Choosing moments to bound the energy of [18]annulene in the extended Hubbard model

The molecule is C₁₈H₁₈, with the SMILES C1=CC=CC=CC=CC=CC=CC=CC=CC=C1. Its 18 carbons, numbered in that order, have one π orbital each, and the 18 bonds are 1–2–…–18 and 1–18. The Hamiltonian is H = −t Σ hᵢⱼ + U Σ nᵢ↑nᵢ↓ + V Σ (nᵢ − 1)(nⱼ − 1), where hᵢⱼ = Σσ (c†ᵢσ cⱼσ + h.c.) hops along a bond. Here t = 1, U = 8 and V = 1.5 on the bonds, so energies are in units of t.

E₀ is the lowest energy of this finite lattice model with 18 π electrons. Which of 10 families of constraints raise a lower bound on it most cheaply?

Bounds are rounded outwards (lower ones down, upper ones up). Unless stated otherwise, gaps and percentages come from the printed numbers.

The Hückel levels are ±2, ±1.8794 (twice), ±1.5321 (twice), ±1 (twice) and ±0.3473 (twice), so 18 free electrons close a shell below a gap of 0.6946, at a total of −23.04. With the interaction, the best determinant found, which breaks spin symmetry with |n↑ − n↓| up to 0.91, gives E₀ ≤ −5.380, and a matrix-product state of bond dimension 200 gives E₀ ≤ −7.022. Their difference, 1.642, serves as the correlation energy.

A ground state makes the matrix ⟨A†B⟩ positive semidefinite for A, B in any list of operators, and has ⟨A†(Σnᵢ − 18)⟩ = 0, so the least ⟨H⟩ under these conditions is a lower bound. The first list has 1, cᵢσ, nᵢ, nᵢ↑nᵢ↓, cᵢ↑cᵢ↓, the spins Sᵢ and their adjoints. Averaging over spin rotations, particle–hole conjugation and the 36 permutations of the atoms that preserve H leaves 42 unknown moments, and the bound is −23.036, which up to rounding is no better than dropping the interaction. No state has the optimal moments found. They make atom 1 empty, single and double with probabilities p₀ = 0.000, p₁ = 1.000 and p₂ = 0.000, for which Cauchy–Schwarz limits √(⟨h₁₂⟩² + ⟨h₁,₁₈⟩²) to √(8p₁)(√p₀ + √p₂) = 0.00, yet they have √(1.280² + 1.280²) = 1.81.

At atom 1 the equations of motion are
  [c₁↑, H] = −c₂↑ − c₁₈↑ + 8n₁↓c₁↑ + φc₁↑,
  [n₁↓c₁↑, H] = 8n₁↓c₁↑ + φn₁↓c₁↑ − (n₁↓c₂↑ − S⁻₁c₂↓ + c†₂↓c₁↑c₁↓) − (n₁↓c₁₈↑ − S⁻₁c₁₈↓ + c†₁₈↓c₁↑c₁↓),
where φ = 1.5(n₂ − 1) + 1.5(n₁₈ − 1) is the potential of the other atoms.
They suggest some of these 10 candidates, each taken together with adjoints, spin-rotated images and i ↔ j:
- Hubbard operators: nᵢ↓cᵢ↑ on the 18 atoms
- bond hops: c†ᵢσ cⱼσ′ on the 18 bonds
- bond pairs: cᵢσ cⱼσ′ on the 18 bonds
- spin-dressed electrons: Sᶻᵢcⱼ↑ + S⁻ᵢcⱼ↓ on the 18 bonds
- charge-dressed electrons: nᵢcⱼ↑ on the 18 bonds
- pair-dressed holes: c†ⱼ↓cᵢ↑cᵢ↓ on the 18 bonds
- spin-3/2 operators: S⁺ᵢcⱼ↓ on the 18 bonds
- distant charge dressings: nᵢcₖ↑ on the 18 pairs i, k two bonds apart
- three-site operators: the spin-½ parts of c†cc, one factor per atom, on the 18 connected triples
- stationarity conditions: ⟨[H, A†B]⟩ = 0, true of any eigenstate, for A and B of the form cᵢ↑ or nᵢ↓cᵢ↑

Each round tries every candidate left. The table gives the share of the remaining gap that it closes, and in brackets the moments that it adds. Of those that close at least 2% and a third of the round's largest share, the best per added moment is kept. A row ends when its family is kept. We stop after six rounds. Figures for sets whose bounds aren't printed use unrounded values.

candidate | round 1 | round 2 | round 3 | round 4 | round 5 | round 6
Hubbard operators | 77% (9)
bond hops | 89% (43) | 51% (43) | 5% (42) | 0% (41) | 0% (40) | 8% (39)
bond pairs | 58% (18) | 0% (18) | 0% (17) | 0% (17) | 0% (17) | 0% (16)
spin-dressed electrons | 0% (22) | 25% (29) | 35% (44) | 13% (59) | 6% (73)
charge-dressed electrons | 68% (22) | 53% (29)
pair-dressed holes | 48% (21) | 3% (29) | 44% (44)
spin-3/2 operators | 0% (15) | 0% (14) | 0% (14) | 0% (14) | 0% (14) | 28% (12)
distant charge dressings | 0% (22) | 32% (30) | 13% (44) | 18% (58)
three-site operators | 0% (116) | 8% (138) | 27% (183) | 18% (225) | 8% (269) | 49% (309)
stationarity conditions | 0% (5) | 0% (5) | 0% (5) | 0% (5) | 0% (5) | <0.1% (4)

round | added | moments | largest block | seconds for the kept set | E₀ ≥ | gap/correlation energy
1 | Hubbard operators | 51 | 10 | 0.09 | −10.748 | 227%
2 | charge-dressed electrons | 80 | 19 | 0.1 | −8.779 | 107%
3 | pair-dressed holes | 124 | 28 | 0.2 | −8.012 | 60%
4 | distant charge dressings | 182 | 37 | 0.5 | −7.829 | 49%
5 | spin-dressed electrons | 255 | 46 | 1.2 | −7.779 | 46%
6 | spin-3/2 operators | 267 | 46 | 1.1 | −7.569 | 33%

The distant charge dressings work together with the Hubbard operators: they raise the bound by under 0.001 in round 1, but by 1.185 in round 2. Once the Hubbard operators are in, the gain from bond hops falls from 14.180 to 1.894. Leaving one family out of the final set multiplies its gap by 3.3 (Hubbard operators), 2.3 (charge-dressed electrons), 1.25 (pair-dressed holes), 1.14 (distant charge dressings), 1.48 (spin-dressed electrons) and 1.38 (spin-3/2 operators).

Here are some uncertified moments of the optima found, beside the symmetry-averaged trial state's. Spin correlations are left out where the energy needn't fix them yet.

moment | round 1 | round 2 | round 6 | trial state
⟨n₁↑n₁↓⟩ | 0.072 | 0.054 | 0.053 | 0.050
⟨h₁₂⟩ | 0.960 | 0.830 | 0.760 | 0.717
⟨S₁·S₂⟩ | – | – | −0.417 | −0.386

With the multipliers checked in interval arithmetic, the families kept give −7.569 ≤ E₀ ≤ −7.022. For other values of V, here is the bracket with the first list and Hubbard operators, and the share of it that one more family closes.

V | 0 | 1 | 2 | 4 | 8
E₀ ≤ | −5.915 | −6.610 | −7.478 | −10.286 | −74.241
E₀ ≥ | −7.777 | −9.565 | −12.198 | −23.036 | −79.777
bond hops | 0% | 37% | 62% | 84% | 90%
bond pairs | 0% | 0% | 0% | 0% | 0%
spin-dressed electrons | 50% | 33% | 18% | 0% | 4%
charge-dressed electrons | 18% | 44% | 60% | 70% | 82%
pair-dressed holes | 5% | 4% | 3% | 0% | 5%
spin-3/2 operators | 0% | 0% | 0% | 0% | 0%
distant charge dressings | 1% | 23% | 39% | 60% | 83%
three-site operators | 11% | 9% | 6% | 0% | 36%
stationarity conditions | 0% | 0% | 0% | 0% | 0%